Free energy of a spin-1/2 Heisenberg cluster on a 2×6 square grid

Quantum spins a, b, c, d, e, f, g, h, i, j, k, l of size 1/2 have H = ΣJ S·S′ = a·b + e·f + g·h + k·l − (a·g + b·c + b·h + c·d + c·i + d·e + d·j + e·k + f·l + h·i + i·j + j·k). With ħ and Boltzmann's constant 1, bound F = −T ln Z at T = 1.

Bounds are rounded outwards (lower ones down, upper ones up), and the gaps between them come from the printed numbers.

There are 2¹² = 4096 states. With X = S(S + 1) = 3/4, the means mₙ of Hⁿ over them are m₁ = 0, m₂ = ΣJ²XX′/3 = (4×(3/4)² + 12×(3/4)²)/3 = 3 and, with no triangles, m₃ = −ΣJ³XX′/6 = −(4×(3/4)² − 12×(3/4)²)/6 = 3/4. Exact integer traces give the next ones as 813/32, 615/32, 43533/128, 125013/256.

Adding angular momenta, a·b ≥ −3/4, −a·g ≥ −1/4, −c·(b + d + i) ≥ −3/4, −h·(b + i) ≥ −1/2, −e·(d + k) ≥ −1/2, −j·(d + i + k) ≥ −3/4, e·f ≥ −3/4, −f·l ≥ −1/4, g·h ≥ −3/4 and k·l ≥ −3/4, so H ≥ −6. Likewise a·b ≤ 1/4, −a·g ≤ 3/4, −c·(b + d + i) ≤ 5/4, −h·(b + i) ≤ 1, −e·(d + k) ≤ 1, −j·(d + i + k) ≤ 5/4, e·f ≤ 1/4, −f·l ≤ 3/4, g·h ≤ 1/4 and k·l ≤ 1/4, so H ≤ 7.

Z/4096 is the mean over the spectrum of φ(x) = exp(−x), whose derivatives alternate in sign. A Gauss, Radau or Lobatto rule replaces the spectrum by a few weighted nodes with the same first K moments. It fixes none, one or both of those two ends as nodes, and the others are the roots of an orthogonal polynomial. By Hermite's remainder it overestimates Z if it has a node at −6, and otherwise underestimates it.
K = 2: Radau gives (1/13) φ(−6) + (12/13) φ(1/2) ≈ 31.03 + 0.56, so F ≥ −11.771.
   Radau gives (49/52) φ(−3/7) + (3/52) φ(7) ≈ 1.4465 + 0.0001, so F ≤ −8.686.
K = 3: Lobatto gives (59/1365) φ(−6) + 0.9274 φ(3/52) + (138/4693) φ(7) ≈ 17.44 + 0.88 + 3×10⁻⁵, so F ≥ −11.226.
   Gauss, from the roots of 4x² − x − 12, gives 0.5360 φ((1 − √193)/8) + 0.4640 φ((1 + √193)/8) ≈ 2.686 + 0.072, so F ≤ −9.332.
K = 4: Radau, from the roots of 368x² − 438x − 931, gives 0.01157578 φ(−6) + 0.646948 φ(−1.10314) + 0.34148 φ(2.2934) ≈ 4.67000 + 1.94965 + 0.03446, so F ≥ −10.214.
   Radau, from the roots of 1416x² + 857x − 3729, gives 0.42074 φ(−1.9534) + 0.5720 φ(1.348) + 0.007243 φ(7) ≈ 2.967 + 0.149 + 7×10⁻⁶, so F ≤ −9.454.
K = 5: Lobatto, from the roots of 64160x² − 20184x − 165559, gives 0.006821 φ(−6) + 0.53885 φ(−1.4568) + 0.4503 φ(1.771) + 0.004043 φ(7) ≈ 2.752 + 2.313 + 0.077 + 4×10⁻⁶, so F ≥ −9.956.
   Gauss, from the roots of x³ − 0.6546x² − 8.305x + 1.214, gives 0.2128 φ(−2.651) + 0.6379 φ(0.1449) + 0.1493 φ(3.161) ≈ 3.015 + 0.552 + 0.006, so F ≤ −9.591.
K = 6: Radau, from the roots of x³ − 1.9796x² − 6.7281x + 4.5660, gives 0.002570 φ(−6) + 0.31853 φ(−2.1463) + 0.5798 φ(0.6040) + 0.09905 φ(3.522) ≈ 1.037 + 2.724 + 0.317 + 0.003, so F ≥ −9.725.
   Radau, from the roots of x³ + 0.60673x² − 7.5417x − 2.1079, gives 0.15195 φ(−2.9330) + 0.6141 φ(−0.2762) + 0.2325 φ(2.602) + 0.001455 φ(7) ≈ 2.854 + 0.809 + 0.017 + 1×10⁻⁶, so F ≤ −9.620.

Twenty traces took 34 s. Gaps are relative to −T ln 4096 − F, which is 1.33 at the last row's midpoint, and some odd K are skipped.
K | F ≥ | F ≤ | gap
6 | −9.725 | −9.620 | 7.9%
7 | −9.682 | −9.643 | 2.9%
8 | −9.6577 | −9.6480 | 0.73%
9 | −9.6535 | −9.6505 | 0.23%
10 | −9.65173 | −9.65106 | 0.050%
12 | −9.651328 | −9.651294 | 0.0026%
14 | −9.6513075 | −9.6513062 | 9.8×10⁻⁵%
For the lower bound at K = 6, the floor −4.96 from a certified diagonalization gives −9.689.

The susceptibility has χT = tr M²e^(−H/T)/Z, with M = ΣSᶻ. The same rules bound that trace, on the spectrum weighted by M², and it is divided by the opposite bound on Z. The mean of M² over all states is ΣX/3 = 3, that of M²H is (2/9)ΣJXX′ = −1, and higher powers of H give 33/4, −179/32, 971/16, −5663/128. With K = 12:
T | F ≥ | F ≤ | χT ≥ | χT ≤
4 | −33.638 | −33.637 | 3.223 | 3.224
2 | −17.348 | −17.347 | 3.385 | 3.386
1 | −9.652 | −9.651 | 3.500 | 3.501
1/2 | −6.47 | −6.44 | 3.06 | 3.21
1/4 | −5.77 | −5.34 | 0.46 | 11.36